Bounding an observable with 2-RDM conditions: one C–N σ bond and one N–H σ bond of aminoacetonitrile with its N1–H6 bond stretched to 2.40 Å

Aminoacetonitrile (C₂H₄N₂, SMILES NCC#N, with its heavy atoms numbered from the left), with its N1–H6 bond stretched from 1.01 to 2.40 Å. Bond lengths in Å: N1–C2 1.46. We keep 4 electrons in 4 atom-centred combinations of RHF/6-31G orbitals, and freeze the other 26. They are 1 = sp(N1→C2), 2 = sp(C2→N1), 3 = p(N1→H6), 4 = s(H6).

H = Σ h_pq E_pq + ½ Σ (pq|rs)(E_pq E_rs − δ_qr E_ps), where E_pq = a_p†a_q + b_p†b_q, and a and b annihilate up and down electrons. Our bounds are for this finite model, defined by these rounded integrals, with h_pq = h_qp, (pq|rs) = (qp|rs) = (rs|pq) and all others zero. All energies are in millihartree.
h11 = −2052, h22 = −1566, h33 = −1790, h44 = −1128, h12 = −486, h13 = −61, h14 = 7, h23 = 10, h24 = −1, h34 = −22
(11|11) = 924, (11|22) = 507, (11|33) = 676, (11|44) = 222, (22|22) = 782, (22|33) = 383, (22|44) = 183, (33|33) = 680, (33|44) = 250, (44|44) = 613
(12|12) = 13, (13|13) = 64, (14|14) = 1, (23|23) = 4, (24|24) = 1, (34|34) = 6
(11|12) = 9, (11|13) = −2, (11|14) = −1, (11|23) = 3, (11|24) = −3, (11|34) = −26, (22|12) = 19, (22|13) = −3, (22|14) = 1, (22|23) = −12, (22|24) = −7, (22|34) = −7, (33|12) = −5, (33|13) = 8, (33|23) = 10, (33|24) = −1, (33|34) = −21, (44|12) = 1, (44|13) = 11, (44|14) = −1, (44|23) = 7, (44|24) = 3, (44|34) = −14
(12|13) = 1, (12|23) = −1, (12|34) = 2, (13|14) = −5, (13|23) = 3, (13|24) = 3, (13|34) = 2, (23|24) = 1

We want two-sided bounds on A = d2, the probability that sp(C2→N1) is doubly occupied, in the lowest singlet. Which conditions matter for it? The variational 2-RDM (two-electron reduced density matrix) lower bound, or bootstrap, is a semidefinite program. Its unknowns are the one- and two-body moments (expectation values), and it minimizes ⟨H⟩ under conditions that the true state meets. The moments that it finds, the minimizer, need not be those of any state. They can be taken real, and averaged over spin rotations. We start with the sum rules ⟨N⟩ = 4, ⟨E_pq N⟩ = 4⟨E_pq⟩ and ⟨S²⟩ = 0, and with ⟨O†O⟩ ≥ 0 for every O that removes two electrons (the P condition), adds two (Q) or moves one (G). To bound A, we minimize ⟨A⟩ or ⟨−A⟩ instead, with the ceiling ⟨H⟩ ≤ −5184.36, which is just above the energy of the trial state. At each step we try further conditions, going on to larger ones, up to a limit, if none gains much. We shortlist them by their results, and from that list keep the cheapest that narrows the range at least three quarters as much as the best. Tables also give the gain in the energy bound.

For orbital 1, say, α1 = a1†a1, β1 = b1†b1, α1′ = 1 − α1, n1 = E11, m1 = 2 − n1, q1 = n1 − 1, S1 is its spin, and s1 and d1 project on single and double occupation. A configuration lists the number of electrons in each orbital. We compare with a trial state, here the lowest singlet eigenvector, at −5184.367. Its main configurations, with their weights rounded down, are 1111 52.5%, 2011 23.2%, 0211 14.2%, 1120 3.0%, 1102 2.3%, 2002 1.5%. Numbers are computed in floating point unless they are called proved. Proved bounds are rounded outwards. Unproved energies and gains can be off by 1 in their last digit, as we round them so that they add up. Working uses the printed numbers, an expectation value given without working uses the unrounded moments, and a 0 may be a small number rounded.

The trial state has ⟨A⟩ = 0.1583. Adding λA to H, made Hermitian, would change its energy by λ⟨A⟩ − ½χλ² to second order, with χ = 0.195 per hartree. So actual states with a small extra energy g can shift ⟨A⟩ by about √(2χg). P, Q and G bound the energy by −5186.443, which is g = 2.083 below the ceiling, and that suggests a range of ±0.0285. Diagonalizing H + λA for all λ shows that actual singlet states within that g shift it by −0.0275 and +0.0295 at most.

Step 1. The range is 0.1284 to 0.1850, a width of 0.0566. We always look at the end that is further from the trial state's value. Here that is the lower end, the minimizer of ⟨A⟩. We show a few of the moments, rounded, in units of 10⁻⁴. We mostly pick ones that differ a lot from the trial state's, or that A or a test below depends on.
moment | meaning | trial state | minimizer
d2 | sp(C2→N1) doubly occupied | 1583 | 1284
q1 | excess electrons in sp(N1→C2) | 1053 | 1499
q2 | excess electrons in sp(C2→N1) | −1016 | −1472
S1·S2 | spin correlation of sp(N1→C2) and sp(C2→N1) | −4326 | −4450
S1·S3 | spin correlation of sp(N1→C2) and p(N1→H6) | 219 | 376
S1·S4 | spin correlation of sp(N1→C2) and s(H6) | −243 | −383
E43 | an electron from p(N1→H6) to s(H6) | 5798 | 5830
Against the trial state, the minimizer changes the terms of H that move no electrons by −12.19. Among the others, it saves most on moving an electron from p(N1→H6) to s(H6) (−1.37).

In the first two steps we search separately for broken equations ⟨[H, E_pq]⟩ = 0, and may reserve a numbered test for one of them, even if other kinds of test promise more. To find the other numbered tests, we scan thousands of simple inequalities at the minimizer, and pick a few that it breaks, favouring short ones with a large estimated gain.

(1) An eigenstate's energy doesn't change to first order when sp(N1→C2) is rotated into sp(C2→N1), so ⟨[H, E21]⟩ = 0. We write out the commutator's largest terms, with the moments as plain numbers, and add the others last.
⟨[H, E21]⟩ = ⟨−237 E21 + 391 E21m1 + 249 E21n2 − 477.5 q1 + 477.5 q2 − 60 E31E23 + 19 E12E43 + …⟩ = −237(0.9595) + 391(0.3877) + 249(0.3889) − 477.5(0.1499) + 477.5(−0.1472) − 60(−0.4686) + 19(0.6201) + 19.01 ≈ −61.93, which is impossible.

Erdahl's T2 condition is ⟨O†O + OO†⟩ ≥ 0 for any sum O of products of a creator followed by two annihilators. The three-body terms cancel.
(2) This tests the amplitude for moving an electron from sp(C2→N1) to p(N1→H6) with the T2 operators u = b1†a1a2, v = b4†a3a4 and w = b4†a2a4, writing (u,v) for ⟨u†v + vu†⟩.
(u,u) = ⟨α1β1′α2 + α1′β1α2′⟩ = ⟨β1 − α1β1 + α1α2 − β1α2⟩ = 5750 − 2778 + 16 − 2983 = 5
(v,v) = ⟨α3α4β4′ + α3′α4′β4⟩ = ⟨β4 + α3α4 − α3β4 − α4β4⟩ = 4993 + 3 − 4510 − 467 = 19
(w,w) = ⟨α2α4β4′ + α2′α4′β4⟩ = ⟨β4 + α2α4 − α2β4 − α4β4⟩ = 4993 + 2214 − 1977 − 467 = 4763
(u,v) = 0
(u,w) = ⟨a1†b4†b1a4⟩ = 255
(v,w) = ⟨a3†a2α4 − a3†a2β4⟩ = 68 − (−202) = 270
For O = 12u + 8v − w, (O,O) = 144(5) + 64(19) + 4763 + 192(0) − 24(255) − 16(270) = −3741, which is impossible. The trial state gives 656.

T1 is like T2, but for products of three annihilators.
(3) This tests the amplitude for moving two electrons from sp(C2→N1) and p(N1→H6) to sp(N1→C2) and s(H6) with the T1 operators u = b1a3a4, v = a2a3b3 and w = a1a3b4.
(u,u) = ⟨β1α3α4 + β1′α3′α4′⟩ = ⟨1 − β1 − α3 − α4 + β1α3 + β1α4 + α3α4⟩ = 10000 − 5750 − 4993 − 4993 + 2706 + 3032 + 3 = 5
(v,v) = ⟨α2α3β3 + α2′α3′β3′⟩ = ⟨1 − α2 − α3 − β3 + α2α3 + α2β3 + α3β3⟩ = 10000 − 4264 − 4993 − 4993 + 2034 + 2284 + 487 = 555
(w,w) = ⟨α1α3β4 + α1′α3′β4′⟩ = ⟨1 − α1 − α3 − β4 + α1α3 + α1β4 + α3β4⟩ = 10000 − 5750 − 4993 − 4993 + 2956 + 3032 + 4510 = 4762
(u,v) = ⟨−a4†b1†b3a2⟩ = −65
(u,w) = ⟨−a1†b4†b1a4⟩ = −255
(v,w) = ⟨a1†b4†b3a2⟩ = 1583
For O = 6u − 2v + w, (O,O) = 36(5) + 4(555) + 4762 − 24(−65) + 12(−255) − 4(1583) = −670, which is impossible. The trial state gives 360.

Braces limit O to some orbitals. Three sets in braces give the orbitals for each of O's three factors. Doublet or quartet limits O to that spin. The Brillouin conditions are ⟨[H, E_pq]⟩ = 0, which holds in any eigenstate.
A condition's cost is its number of Lagrange multipliers: one for an equation or inequality, and r(r + 1)/2 for each spin block with r rows, which makes 424 for P, Q and G.
To search for good orbitals for a type of condition, we estimate the gains of many choices for the end that we look at, solve with up to three of the most promising, and list the best for that end. Other candidates may just take the orbitals of a numbered test. In all we solve with 13 conditions, and list 9.
condition | cost | energy gain | least ⟨A⟩ | greatest ⟨A⟩ | width
(3) alone | 1 | 0.423 | 0.1330 | 0.1842 | 0.0512
(1) alone | 1 | 0.000 | 0.1406 | 0.1712 | 0.0306
(2) alone | 1 | 0.727 | 0.1365 | 0.1826 | 0.0461
Brillouin conditions | 6 | 0.000 | 0.1411 | 0.1707 | 0.0296
quartet T1 | 10 | 0.000 | 0.1284 | 0.1850 | 0.0566
(2) for every choice of orbitals | 24 | 0.834 | 0.1372 | 0.1813 | 0.0441
(3) for every choice of orbitals | 24 | 0.423 | 0.1330 | 0.1842 | 0.0512
T1 on {1,2,3} | 37 | 1.342 | 0.1416 | 0.1756 | 0.0340
T1 on {4}{2,4}{1,2,3} | 39 | 1.437 | 0.1424 | 0.1742 | 0.0318
The Brillouin conditions close 0% of the energy gap, but 48% of the range. We keep (1) alone.

Step 2. We look at the lower end, the minimizer of ⟨A⟩. The unit is now 10⁻⁵.
moment | meaning | trial state | minimizer
d2 | sp(C2→N1) doubly occupied | 15833 | 14063
s3 | p(N1→H6) singly occupied | 90098 | 89991
S2·S3 | spin correlation of sp(C2→N1) and p(N1→H6) | −2325 | −4191
S2·S4 | spin correlation of sp(C2→N1) and s(H6) | 1958 | 4005
E43 | an electron from p(N1→H6) to s(H6) | 57979 | 58719

(4) The spin of s(H6) can couple to p(N1→H6) only while that holds one electron, and S3·S4 is −¾ in a singlet and ¼ in a triplet. So S3·S4 ≥ −¾ s3.
⟨¾ s3 + S3·S4⟩ = ¾(89991) + (−67508) = −14.75, which is impossible. The trial state gives 140.

(5) This tests the spins and occupations of sp(C2→N1), p(N1→H6) and s(H6) with the T2 operators u = b3†a3a4 and v = b2†a2a4.
(u,u) = ⟨α3β3′α4 + α3′β3α4′⟩ = ⟨β3 − α3β3 + α3α4 − β3α4⟩ = 49732 − 4736 + 33 − 45039 = −10, which is already impossible
(v,v) = ⟨α2β2′α4 + α2′β2α4′⟩ = ⟨β2 − α2β2 + α2α4 − β2α4⟩ = 44891 − 14063 + 23500 − 20830 = 33498
(u,v) = ⟨−a2†b3†b2a3⟩ = −2794
For O = 14u + v, (O,O) = 196(−10) + 33498 + 28(−2794) = −46694, which is impossible. The trial state gives 5261.

We solve with 14 conditions, and list 9.
condition | cost | energy gain | least ⟨A⟩ | greatest ⟨A⟩ | width
(4) alone | 1 | 0.006 | 0.1407 | 0.1712 | 0.0305
(5) with any coefficients | 3 | 1.035 | 0.1469 | 0.1690 | 0.0221
T1 on {1}{2}{3} | 4 | 1.035 | 0.1469 | 0.1690 | 0.0221
Brillouin conditions | 6 | 0.000 | 0.1411 | 0.1707 | 0.0296
doublet T2 on {1,3}†{1}{2} | 10 | 0.128 | 0.1430 | 0.1712 | 0.0282
(4) for every choice of orbitals | 12 | 0.006 | 0.1407 | 0.1712 | 0.0305
quartet T2 on {4}†{1,3}{2,3,4} | 15 | 0.429 | 0.1420 | 0.1699 | 0.0279
doublet T1 on {1}{3,4}{1,2,4} | 45 | 1.409 | 0.1491 | 0.1669 | 0.0178
T2 on {2,3}†{4}{2,3} | 46 | 1.236 | 0.1479 | 0.1679 | 0.0200
The Brillouin conditions close 0% of the energy gap, and 3% of the range. We keep doublet T1 on {1}{3,4}{1,2,4}.

Step 3. We look at the lower end, the minimizer of ⟨A⟩. The unit is now 10⁻⁴.
moment | meaning | trial state | minimizer
d2 | sp(C2→N1) doubly occupied | 1583 | 1491
q3 | excess electrons in p(N1→H6) | 45 | 0
q4 | excess electrons in s(H6) | −82 | −20
s1 | sp(N1→C2) singly occupied | 5801 | 5971
E43 | an electron from p(N1→H6) to s(H6) | 5798 | 5866

(6) This tests the amplitude for moving an electron from sp(C2→N1) to p(N1→H6) with the T1 operators u = a3a4b4, v = a1b1a2 and w = a1b1a3.
(u,u) = ⟨α3α4β4 + α3′α4′β4′⟩ = ⟨1 − α3 − α4 − β4 + α3α4 + α3β4 + α4β4⟩ = 1
(v,v) = ⟨α1β1α2 + α1′β1′α2′⟩ = ⟨1 − α1 − β1 − α2 + α1β1 + α1α2 + β1α2⟩ = 16
(w,w) = ⟨α1β1α3 + α1′β1′α3′⟩ = ⟨1 − α1 − β1 − α3 + α1β1 + α1α3 + β1α3⟩ = 1928
(u,v) = 0
(u,w) = ⟨a4†b4†b1a1⟩ = −26
(v,w) = ⟨−a3†a2 + a3†a2α1 + a3†a2β1⟩ = −170
For O = 11u + 10v + w, (O,O) = 121(1) + 100(16) + 1928 + 220(0) + 22(−26) + 20(−170) = −323, which is impossible. The trial state gives 262.

The stability condition is ⟨[O†, [H, O]]⟩ ≥ 0 for every combination O of the E_pq, which keeps N and S and so can't lower the energy.
We solve with 13 conditions, and list 8.
condition | cost | energy gain | least ⟨A⟩ | greatest ⟨A⟩ | width
(6) alone | 1 | 0.011 | 0.1493 | 0.1669 | 0.0176
Brillouin conditions | 6 | 0.003 | 0.1494 | 0.1665 | 0.0171
(6) with any coefficients | 6 | 0.015 | 0.1494 | 0.1669 | 0.0175
quartet T1 | 10 | 0.000 | 0.1491 | 0.1669 | 0.0178
T1 on {4}{1,3}{1,3,4} | 22 | 0.095 | 0.1500 | 0.1664 | 0.0164
T1 on {1,2,3} | 37 | 0.084 | 0.1501 | 0.1665 | 0.0164
doublet T1 on {3,4}{3,4}{1,2,4} | 55 | 0.284 | 0.1514 | 0.1648 | 0.0134
stability condition | 136 | 0.000 | 0.1491 | 0.1669 | 0.0178
We keep doublet T1 on {3,4}{3,4}{1,2,4}.

Step 4. We look at the lower end, the minimizer of ⟨A⟩. The unit is now 10⁻⁵.
moment | meaning | trial state | minimizer
d2 | sp(C2→N1) doubly occupied | 15833 | 15144
q3 | excess electrons in p(N1→H6) | 451 | 107
q4 | excess electrons in s(H6) | −819 | −363
s1 | sp(N1→C2) singly occupied | 58012 | 59321
E43 | an electron from p(N1→H6) to s(H6) | 57979 | 58375

(7) This tests the amplitude for moving an electron from sp(C2→N1) to p(N1→H6) with the T1 operators u = a1b1a2, v = a1a2b3 and w = a1b1a3.
(u,u) = ⟨α1β1α2 + α1′β1′α2′⟩ = ⟨1 − α1 − β1 − α2 + α1β1 + α1α2 + β1α2⟩ = 163
(v,v) = ⟨α1α2β3 + α1′α2′β3′⟩ = ⟨1 − α1 − α2 − β3 + α1α2 + α1β3 + α2β3⟩ = 97
(w,w) = ⟨α1β1α3 + α1′β1′α3′⟩ = ⟨1 − α1 − β1 − α3 + α1β1 + α1α3 + β1α3⟩ = 19579
(u,v) = ⟨b3†b1 − b3†b1α1 − b3†b1α2⟩ = 75
(u,w) = ⟨−a3†a2 + a3†a2α1 + a3†a2β1⟩ = −1702
(v,w) = ⟨−a2†b3†b1a3⟩ = −129
For O = 12u − 7v + w, (O,O) = 144(163) + 49(97) + 19579 − 168(75) + 24(−1702) − 14(−129) = −3838, which is impossible. The trial state gives 1671.

T2′ extends T2 by letting each of its two squares add its own single annihilators, on any of the same orbitals, to O. We can ask that a few orbitals have a positive reduced density matrix, with only the electron numbers and spins that the other orbitals can complete. Its higher moments are new unknowns, shared with any other condition on those orbitals.
We solve with 16 conditions, and list 9.
condition | cost | energy gain | least ⟨A⟩ | greatest ⟨A⟩ | width
Brillouin conditions | 6 | 0.002 | 0.1516 | 0.1646 | 0.0130
T1 on {1,2,3} | 37 | 0.066 | 0.1522 | 0.1643 | 0.0121
T2 on {1,2} | 39 | 0.000 | 0.1514 | 0.1648 | 0.0134
density matrix of {1,2,3} | 78 | 0.139 | 0.1530 | 0.1636 | 0.0106
T2′ on {1,2} | 81 | 0.000 | 0.1514 | 0.1648 | 0.0134
stability condition | 136 | 0.000 | 0.1514 | 0.1648 | 0.0134
quartet T2 on {2,3,4}†{1,3,4}{2,3,4} | 171 | 0.206 | 0.1538 | 0.1629 | 0.0091
all of T1 | 220 | 0.282 | 0.1548 | 0.1618 | 0.0070
T2 on {1,2,3,4}†{2}{1,2,4} | 246 | 0.075 | 0.1522 | 0.1642 | 0.0120
We keep all of T1.

For comparison, we add whole conditions to P, Q and G in place of ours.
condition | cost | energy gap | width | width with the Brillouin conditions too
all of T1 | 220 | 0.101 | 0.0130 | 0.0067
all of T2′ | 2928 | 0.001 | 0.0035 | 0.0018

For the conditions that we kept, the Lagrange multipliers write A and −A as constants plus terms with nonnegative expectation values (sum-of-squares certificates, too long to print). Rounding them and the trial state, checking in exact arithmetic and rounding the result outwards proves 0.1548 ≤ ⟨A⟩ ≤ 0.1618.